Entropy of ternary arrays with restricted plaquette sums

Each site of the infinite square lattice holds 0, 1 or 2, and every 2×2 block must sum to 1, 2, 3, 4, 5 or 6. All such arrays have weight 1. Bound κ = lim Z^(1/N), where Z sums these weights on a rectangle of N sites with free boundaries. The entropy per site is ln κ.

Bounds are rounded outwards (lower ones down, upper ones up), and the gaps between them come from the printed numbers.

Let λₙ and μₙ be the growth factors of Z per row on an open strip and on a cylinder, with rows of n sites. Building Z column by column instead uses a matrix S that is symmetric, because the weights are mirror symmetric. Rayleigh's principle for S, with half of a strip as trial vector, gives κ^(n−m) ≥ λₙ/λₘ for odd m < n, and tr Sⁿ gives κⁿ ≤ μₙ for even n (Calkin–Wilf).

Each growth factor is the top eigenvalue of a transfer matrix T. Rows equivalent under spatial symmetry form one class, as do those joined by a slash, which continue alike. Entry (i, j) sums the weights of all rows of class j that can follow one of class i. Rows that are forbidden, or that nothing can follow, are left out.

Strip of 1, on 0, 1, 2: T = [1 1 1; 1 1 1; 1 1 1], so λ₁ = 3.
Strip of 2, on 00, 01/02/11, 12, 22: T = [0 5 2 1; 1 5 2 1; 1 5 2 0; 1 5 0 0] has the characteristic factor x⁴ − 7x³ − 13x² + 7x + 10, so λ₂ ≈ 8.4273. Closing it changes nothing, so μ₂ = λ₂.
Strip of 3, on 000, 001/002, 010/011/020/101/102/111/202, 012/021/112, 022, 121/212, 122, 222: T = [0 0 9 6 2 2 2 1; 0 2 9 6 2 2 2 1; 1 4 9 6 2 2 2 1; 1 4 9 6 1 2 1 0; 1 4 9 3 1 0 0 0; 1 4 9 6 0 2 0 0; 1 4 9 3 0 0 0 0; 1 4 9 0 0 0 0 0] maps (29, 32, 36, 33, 25, 31, 24, 20) to (702, 766, 859, 790, 605, 741, 580, 481), so 859/36 ≤ λ₃ ≤ 702/29. Numerically, λ₃ ≈ 23.935.
Cylinder of 3, on 000, 001/002, 011/111, 012, 022, 112, 122, 222: T = [0 0 4 6 3 3 3 1; 0 4 4 6 3 3 3 1; 1 6 4 6 3 3 3 1; 1 6 4 6 2 3 2 0; 1 6 4 4 2 1 0 0; 1 6 4 6 1 3 1 0; 1 6 4 4 0 1 0 0; 1 6 4 0 0 0 0 0] maps (25, 30, 34, 31, 24, 29, 22, 15) to (562, 682, 767, 706, 542, 660, 494, 341), so 494/22 ≤ μ₃ ≤ 706/31. Numerically, μ₃ ≈ 22.674.
Cylinder of 4, on 0000, 0001/0002, 0011, 0012, 0022, 0101/0102/0111/0202/1111, 0112, 0121/0212/1112, 0122, 0222, 1122, 1212, 1222, 2222: T = [0 0 0 0 0 13 8 12 8 4 4 2 4 1; 0 2 2 4 2 13 8 12 8 4 4 2 4 1; 0 4 3 6 3 13 8 12 8 4 4 2 4 1; 0 4 3 6 3 13 8 12 6 2 3 2 2 0; 0 4 3 6 3 13 6 6 4 2 1 0 0 0; 1 8 4 8 4 13 8 12 8 4 4 2 4 1; 1 8 4 8 3 13 8 12 6 2 3 2 2 0; 1 8 4 8 2 13 8 12 4 1 2 2 1 0; 1 8 4 6 2 13 6 6 3 1 1 0 0 0; 1 8 4 4 2 13 4 3 2 1 0 0 0 0; 1 8 4 6 1 13 6 6 2 0 1 0 0 0; 1 8 4 8 0 13 8 12 0 0 0 2 0 0; 1 8 4 4 0 13 4 3 0 0 0 0 0 0; 1 8 4 0 0 13 0 0 0 0 0 0 0 0] maps (24, 29, 31, 29, 22, 35, 32, 30, 24, 20, 23, 27, 18, 13) to (1574, 1854, 2023, 1863, 1435, 2274, 2092, 1961, 1540, 1281, 1474, 1737, 1169, 835), so 1854/29 ≤ μ₄ ≤ 1574/24. Numerically, μ₄ ≈ 64.816.

Each eigenvalue lies between a Rayleigh quotient and the largest ratio (Tv)ᵢ/vᵢ of a positive vector (Collatz–Wielandt), and what follows uses those enclosures unrounded, or the exact values. The table takes the best m, and gives the least gap so far in ln κ over the entropy, Δ ≈ 1.04 per site.
n | m | κ ≥ | κ ≤ | gap/Δ | time
2 | 1 | 2.8091 | 2.9030 | 3.2% | <0.01 s
3 | 1 | 2.8245 | – | 2.6% | <0.01 s
4 | 3 | 2.8353 | 2.8375 | 0.075% | <0.01 s
5 | 3 | 2.8359 | – | 0.054% | <0.01 s
6 | 5 | 2.836231 | 2.836319 | 0.0030% | 0.01 s
7 | 5 | 2.836262 | – | 0.0019% | 0.01 s
8 | 7 | 2.8362789 | 2.8362836 | 0.00016% | 0.1 s
9 | 7 | 2.8362809 | – | 9.2×10⁻⁵% | 0.09 s
10 | 9 | 2.83628189 | 2.83628216 | 9.2×10⁻⁶% | 1 s
11 | 9 | 2.83628201 | – | 5.1×10⁻⁶% | 1 s
12 | 11 | 2.836282076 | 2.836282092 | 5.4×10⁻⁷% | 12 s

Parity matters here: λ₃/λ₂ = 2.8402 exceeds κ and μ₃^(1/3) = 2.8304 is below κ.

Altogether 1.0424940663 ≤ ln κ ≤ 1.0424940720. With activities exp(∓0.0002) for state 2, μ₁₂ gives κ ≤ 2.836127935 and κ ≤ 2.836436272. By convexity, with κ ≥ 2.836282076, its share ρ of the sites obeys 0.271738 ≤ ρ ≤ 0.271821.